The order of the low levels of two electrons on charges 3/2, 1/2 and 3/2 (line, R = 1.25 bohr)

Two electrons move in the continuum around fixed point charges: X(1), X(2) and X(3) lie on a line in that order, with spacing R, where R = 1.25. In atomic units Ĥ = h₁ + h₂ + 1/r₁₂, with h = −∇²/2 − (3/2)/r_X(1) − (1/2)/r_X(2) − (3/2)/r_X(3). Energies omit the Coulomb energy among the centres, 2·(3/4)/1.25 + (9/4)/2.5 = 2.1. The point group is D∞h, of whose rotations about the z axis only multiples of 45° are used to sort the states. Levels are numbered 1¹Σg⁺, 2¹Σg⁺, … in each sector. How much of their order can be proved?

Bounds are rounded outwards (lower ones down, upper ones up). Gaps come from the printed numbers.

The states of h below −0.311 are counted by the eigenvalues above 1 of its Birman–Schwinger kernel. Expanding that in 1518 Sturmians, with a bound on the rest, shows that eigenvalue number 30 is at most 0.973, so there are only 29: 5×σg + 4×σu + 4×πu + 2×πg + 2×δg + δu + φu. Gaussian orbitals |i⟩ approximate those, and 2×σg + πg + σu + πu more allow for correlation. Bounds on their residuals prove h ≥ Σ eᵢ|i⟩⟨i| − 0.311(1 − P), where P projects on all 36. These are the main ones used below, with their radius about the centre of charge, their mean inverse distance from each kind of centre (which shows where they sit) and their e:

orbital | √⟨r²⟩ | ⟨1/r_X(1)⟩ | ⟨1/r_X(2)⟩ | e
1σg | 1.36 | 0.95 | 1.01 | −2.3158
1σu | 1.63 | 1.05 | 0.73 | −1.9307
1πu | 2.27 | 0.49 | 0.56 | −1.0720
2σg | 2.47 | 0.59 | 0.71 | −0.9463
3σg | 3.1 | 0.45 | 0.41 | −0.8489
2σu | 3.8 | 0.38 | 0.33 | −0.7161
1πg | 3.2 | 0.40 | 0.38 | −0.7003
1δg | 3.7 | 0.30 | 0.32 | −0.5948

Without repulsion a configuration has its bare energy, the sum of its e. A state with an electron outside P is only known to lie above −2.3158 − 0.311 = −2.6268, a ceiling on every bound from these orbitals. Bazley's projection restores part of the repulsion: by Cauchy–Schwarz, 1/r₁₂ is at least the operator that is (Q r₁₂ Q)⁻¹ on a set Q of configurations and 0 elsewhere, so that replacement lowers every level. Here Q holds all 1296 products, and the true Ĥ in the same space gives upper bounds (22 s). Each gap is relative to the level's distance below the one-electron ion at −2.315.

level | leading configuration (uncertified) | its bare energy | lower | upper | gap
1¹Σg⁺ | (1σg)² 89% | −2.3158 − 2.3158 = −4.6316 | −4.002 | −3.983 | 1.1%
1³Σu⁺ | 1σg 1σu 99% | −2.3158 − 1.9307 = −4.2465 | −3.813 | −3.807 | 0.40%
1¹Σu⁺ | 1σg 1σu 92% | −2.3158 − 1.9307 = −4.2465 | −3.430 | −3.367 | 6.0%
2¹Σg⁺ | (1σu)² 79% | −1.9307 − 1.9307 = −3.8614 | −3.215 | −3.169 | 5.4%
1³Πu | 1σg 1πu 95% | −2.3158 − 1.0720 = −3.3878 | −2.976 | −2.967 | 1.4%
1¹Πu | 1σg 1πu 88% | −2.3158 − 1.0720 = −3.3878 | −2.927 | −2.910 | 2.9%
1³Σg⁺ | 1σg 2σg 54% | −2.3158 − 0.9463 = −3.2621 | −2.882 | −2.874 | 1.4%
3¹Σg⁺ | 1σg 3σg 55% | −2.3158 − 0.8489 = −3.1647 | −2.841 | −2.827 | 2.7%
2³Σg⁺ | 1σg 3σg 54% | −2.3158 − 0.8489 = −3.1647 | −2.801 | −2.782 | 4.1%
2³Σu⁺ | 1σg 2σu 91% | −2.3158 − 0.7161 = −3.0319 | −2.754 | −2.748 | 1.4%
4¹Σg⁺ | 1σg 2σg 34% | −2.3158 − 0.9463 = −3.2621 | −2.744 | −2.703 | 11%
2¹Σu⁺ | 1σg 2σu 81% | −2.3158 − 0.7161 = −3.0319 | −2.743 | −2.730 | 3.1%
1¹Πg | 1σg 1πg 72% | −2.3158 − 0.7003 = −3.0161 | −2.717 | −2.709 | 2.0%
1³Πg | 1σg 1πg 79% | −2.3158 − 0.7003 = −3.0161 | −2.707 | −2.697 | 2.6%
1³Δg | 1σg 1δg 83% | −2.3158 − 0.5948 = −2.9106 | −2.642 | −2.633 | 2.8%
1¹Δg | 1σg 1δg 82% | −2.3158 − 0.5948 = −2.9106 | −2.641 | −2.631 | 3.2%

The same calculation puts every other level at −2.627 or above, so exactly 6·1 + 3·2 + 4·3 + 3·6 = 42 states lie lower, counting each level's spin and spatial degeneracy. The proved order is 1¹Σg⁺ < 1³Σu⁺ < 1¹Σu⁺ < 2¹Σg⁺ < 1³Πu < 1¹Πu < 1³Σg⁺ < 3¹Σg⁺ < 2³Σg⁺ < 2³Σu⁺ < {4¹Σg⁺, 2¹Σu⁺, 1¹Πg, 1³Πg} < {1³Δg, 1¹Δg}, with chains of overlapping enclosures in braces. Within braces, 2¹Σu⁺ lies below 1¹Πg; 1¹Πg lies below 1³Πg.

Separate Temple–Lehmann bounds with correlated Gaussians narrow 1¹Σg⁺ to [−3.98537825, −3.98537595], 1³Σu⁺ to [−3.80766707, −3.80766570] and 1¹Σu⁺ to [−3.37758819, −3.37758188].

Where one configuration makes up at least half of both a triplet and a singlet of the same symmetry, the best of these enclosures test Hund's rule. The means are those of the pure configuration in each spin:

configuration | levels | ⟨r₁₂⟩ | ⟨1/r₁₂⟩ | singlet − triplet | lower level
1σg 1σu | 1³Σu⁺, 1¹Σu⁺ | 2.47, 1.36 | 0.453, 0.992 | [0.43007751, 0.43008519] | triplet
1σg 1πu | 1³Πu, 1¹Πu | 2.59, 2.32 | 0.451, 0.555 | [0.040, 0.066] | triplet
1σg 3σg | 2³Σg⁺, 3¹Σg⁺ | 3.15, 3.11 | 0.370, 0.424 | [−0.059, −0.026] | singlet
1σg 2σu | 2³Σu⁺, 2¹Σu⁺ | 3.81, 3.79 | 0.313, 0.353 | [0.005, 0.024] | triplet
1σg 1πg | 1³Πg, 1¹Πg | 3.23, 3.20 | 0.370, 0.400 | [−0.020, −0.002] | singlet
1σg 1δg | 1³Δg, 1¹Δg | 3.74, 3.74 | 0.309, 0.316 | [−0.008, 0.011] | undecided